Frustrating spins 1 on a pair of butterflies sharing a body site

All 7 sites have spin s = 1. H = Σ J Sᵢ·Sⱼ over 10 bonds:
J = 3 on 2–4, 2–5, 2–6, 2–7
J = 1 on 1–2, 2–3
J = x on 1–4, 1–5, 3–6, 3–7
As x rises from 0, bound the first point x* at which the ground state's total spin changes.

Bounds are rounded outwards (lower ones down, upper ones up), and the intercepts and slopes of the states' lines are rounded up. Percentages come from the printed bounds.

Write H = A + xB. For x ≤ 0, Lieb–Mattis applies to the sublattices {1,3…7} and {2}, of spins 6×1 = 6 and 1, so S = 5. Let E be the lowest energy with S = 5, and F that of the other 7 sectors. Certified diagonalization (<0.1 s) gives, at x = 0:
S | multiplets | energy ≥ | slope ⟨B⟩ ≤
1 | 91 | −13.001 | −4.999
2 | 105 | −14.001 | −2.499
3 | 84 | −15.001 | 0.001
4 | 49 | −15.846 | 1.953
5 | 21 | −16.713 | 3.918
6 | 6 | −2.746 | 3.921
7 | 1 | 13.999 | 4.001
The one sector left out has energy ≥ −10.001.

Split B into solvable pieces, with S(…) summing spins:
  S₁·S(4,5) ≥ −1×(2 + 1) = −3; likewise S₃·S(6,7)
So B ≥ −2×3 = −6. By Weyl, F ≥ −15.846 − 6x while E's state at x = 0 gives E ≤ −16.712 + 3.918x, so x* ≥ 0.866/9.918 ≥ 0.0873.

E and F are concave, so they lie above their chords and below their states' lines ⟨A⟩ + x⟨B⟩. The spin holds while one of E's lines is under F's chords, and has changed once one of F's lines is under E's chords. A coarse scan first finds the spin changed at x = 0.5, so start there.
x = 0.5: E ≥ −14.759 with line −16.707 + 3.897x, and F ≥ −15.688 (S = 1) with line −12.888 − 5.597x.
  −16.707 + 3.897x minus F's chord is −0.861 at 0 and 0.9295 at 0.5, so x* ≥ 0.5×0.861/1.7905 ≥ 0.24.
  −12.888 − 5.597x minus E's chord is 3.825 at 0 and −0.9275 at 0.5, so x* ≤ 0.5×3.825/4.7525 ≤ 0.41.
x = 0.3: E ≥ −15.54 with line −16.71 + 3.907x, and F ≥ −15.329 (S = 4) with line −15.786 + 1.528x.
  [0, 0.3] is safe: at worst, at 0.3, −15.537 < −15.329.
  −16.707 + 3.897x minus F's chord is −0.2089 at 0.3 and 0.9295 at 0.5, so x* ≥ 0.3 + 0.2×0.2089/1.1384 ≥ 0.336.
  −15.786 + 1.528x minus E's chord is 0.2124 at 0.3 and −0.263 at 0.5, so x* ≤ 0.3 + 0.2×0.2124/0.4754 ≤ 0.390.
x = 0.4: E ≥ −15.149 with line −16.709 + 3.902x, and F ≥ −15.247 (S = 3) with line −14.558 − 1.721x.
  −16.709 + 3.902x minus F's chord is −0.2094 at 0.3 and 0.0988 at 0.4, so x* ≥ 0.3 + 0.1×0.2094/0.3082 ≥ 0.367.
  −14.558 − 1.721x minus E's chord is 0.4657 at 0.3 and −0.0974 at 0.4, so x* ≤ 0.3 + 0.1×0.4657/0.5631 ≤ 0.383.
x = 0.375: E ≥ −15.2462 with line −16.7097 + 3.9029x, and F ≥ −15.2172 (S = 4) with line −15.762 + 1.4533x.
  [0.3, 0.375] is safe: at worst, at 0.375, −15.246 < −15.218.
  −16.7097 + 3.9029x minus F's chord is −0.0289125 at 0.375 and 0.09846 at 0.4, so x* ≥ 0.375 + 0.025×0.0289125/0.1273725 ≥ 0.3806.
  −14.558 − 1.721x minus E's chord is 0.042825 at 0.375 and −0.0974 at 0.4, so x* ≤ 0.375 + 0.025×0.042825/0.140225 ≤ 0.3827.
x = 0.384: E ≥ −15.2111 with line −16.7095 + 3.9025x, and F ≥ −15.22 (S = 3) with line −14.5853 − 1.6525x.
  −16.7097 + 3.9029x minus F's chord is −0.0289125 at 0.375 and 0.0090136 at 0.384, so x* ≥ 0.375 + 0.009×0.0289125/0.0379261 ≥ 0.3818.
  −14.5853 − 1.6525x minus E's chord is 0.0412125 at 0.375 and −0.00876 at 0.384, so x* ≤ 0.375 + 0.009×0.0412125/0.0499725 ≤ 0.3825.

So 0.3818 ≤ x* ≤ 0.3825. The width is 0.18% of the lower end, and Weyl's bound reached 23% of that end. To first order in x, S = 1 would cross at (−13.001 + 16.713)/(3.918 + 4.999) ≈ 0.416. Classical spins start to cant near 0.429. Further diagonalization finds a ground state with S = 3 at x = 0.384; S = 1 at x = 0.5, 1, 1.5, 2, 3, 5 and 10.